Casimir bounds for Cu₅ as a square pyramid

All 5 sites are Cu²⁺ (s = 1/2). H = Σ J Sᵢ·Sⱼ over 8 bonds (model values, cm⁻¹):
J = 100 on 1–2, 1–4, 2–3, 3–4
J = −10 on 1–5, 2–5, 3–5, 4–5
Bound E₀, the lowest of its 32 energies, by splitting H into solvable pieces.

Bounds are rounded outwards (lower ones down, upper ones up). Gaps come from the printed bounds.

If H is a sum of pieces, E₀ is at least the sum of their lowest eigenvalues. S(A) sums the spins on the sites A, so S(A)² = Σ s(s+1) + 2Σ Sᵢ·Sⱼ. Two such spins of sizes a and b, coupled to c (written a ⊗ b → c), have S(A)·S(B) = [c(c+1) − a(a+1) − b(b+1)]/2. Images are under the 8 symmetries generated by (2 4) and (1 2)(3 4).

Minimizing each bond, E₀ ≥ −4×100×(1/2)×(1/2 + 1) − 4×10×(1/2)×(1/2) = −310. That would need S₁·S(2,4) = −2×0.75 = −1.5, below its minimum −1.

A star is a site with some of its neighbours. A linear program shares the couplings among stars:
  50 S₁·S(2,4) ≥ −50×(1/2)×(1 + 1) = −50; likewise S₂·S(1,3), S₃·S(2,4) and S₄·S(1,3)
  −10 S₁·S₅ ≥ −10×(1/2)×(1/2) = −2.5; likewise S₂·S₅, S₃·S₅ and S₄·S₅
Pairs in several pieces get their full J: 2×50 = 100 on 1–2 (and pairs equivalent by symmetry). So E₀ ≥ −4×50 − 4×2.5 = −210. Triangles such as S(1,2,5)² gain nothing. Bicliques such as S(1,3)·S(2,4,5) gain nothing.

S(A)², S(B)² and S(A)·S(B) commute, so mixed pieces are solvable too, bonded or not:
  −10 S₅·S(1,2,3,4) + 50 S(1,2,3,4)² is least at 1/2 ⊗ 0 → 1/2: −10×0 + 50×0 = 0
  −100 S₁·S₃ ≥ −100×(1/2)×(1/2) = −25; likewise S₂·S₄
Pairs in several pieces get their full J: 100 − 100 = 0 on 1–3 (and pairs equivalent by symmetry). Subtract the squares' s(s+1) terms, 200×0.75 = 150. So E₀ ≥ −2×25 − 150 = −200.

Any state's mean energy bounds E₀ from above. A collinear state with 2, 4 down frustrates 2–5, 4–5 and gives −4×25 − 2×2.5 + 2×2.5 = −100. In a coupled state Sᵢ acts as gᵢS(A) (projection theorem), with g = 1 at first. Joining A to B adds the energy K times the product S(A)·S(B), where K = Σ J gᵢgⱼ over the bonds between them:
  Align S(1,3) to 1: g = 1/2.
  Align S(2,4) to 1: g = 1/2.
  S(1,3) with S(2,4), 1 ⊗ 1 → 0: product (0 − 2 − 2)/2 = −2, K = 4×100×(1/2)×(1/2) = 100, energy −200.
So E₀ ≤ −200, with S = 1/2 carried by S₅.

method | certified E₀ | relative gap to −200.00
8 bonds | ≥ −310.00 | 55%
+ 27 stars | ≥ −210.00 | 5.0%
+ 4 triangles | ≥ −210.00 | 5.0%
+ 7 bicliques | ≥ −210.00 | 5.0%
3 pieces as above | ≥ −200.00 | 0
SDP, ⟨O†O⟩ ≥ 0 for O linear in the spins (3 moments, <0.1 s) | ≥ −300.38 | 50%
SDP, O quadratic (7 moments, <0.1 s) | ≥ −200.0001 | <0.001%
collinear | ≤ −100.00 | 50%
coupled | ≤ −200.00 | 0

The bounds meet: E₀ = −200 cm⁻¹ exactly, and the coupled state minimizes every piece of the last split at once.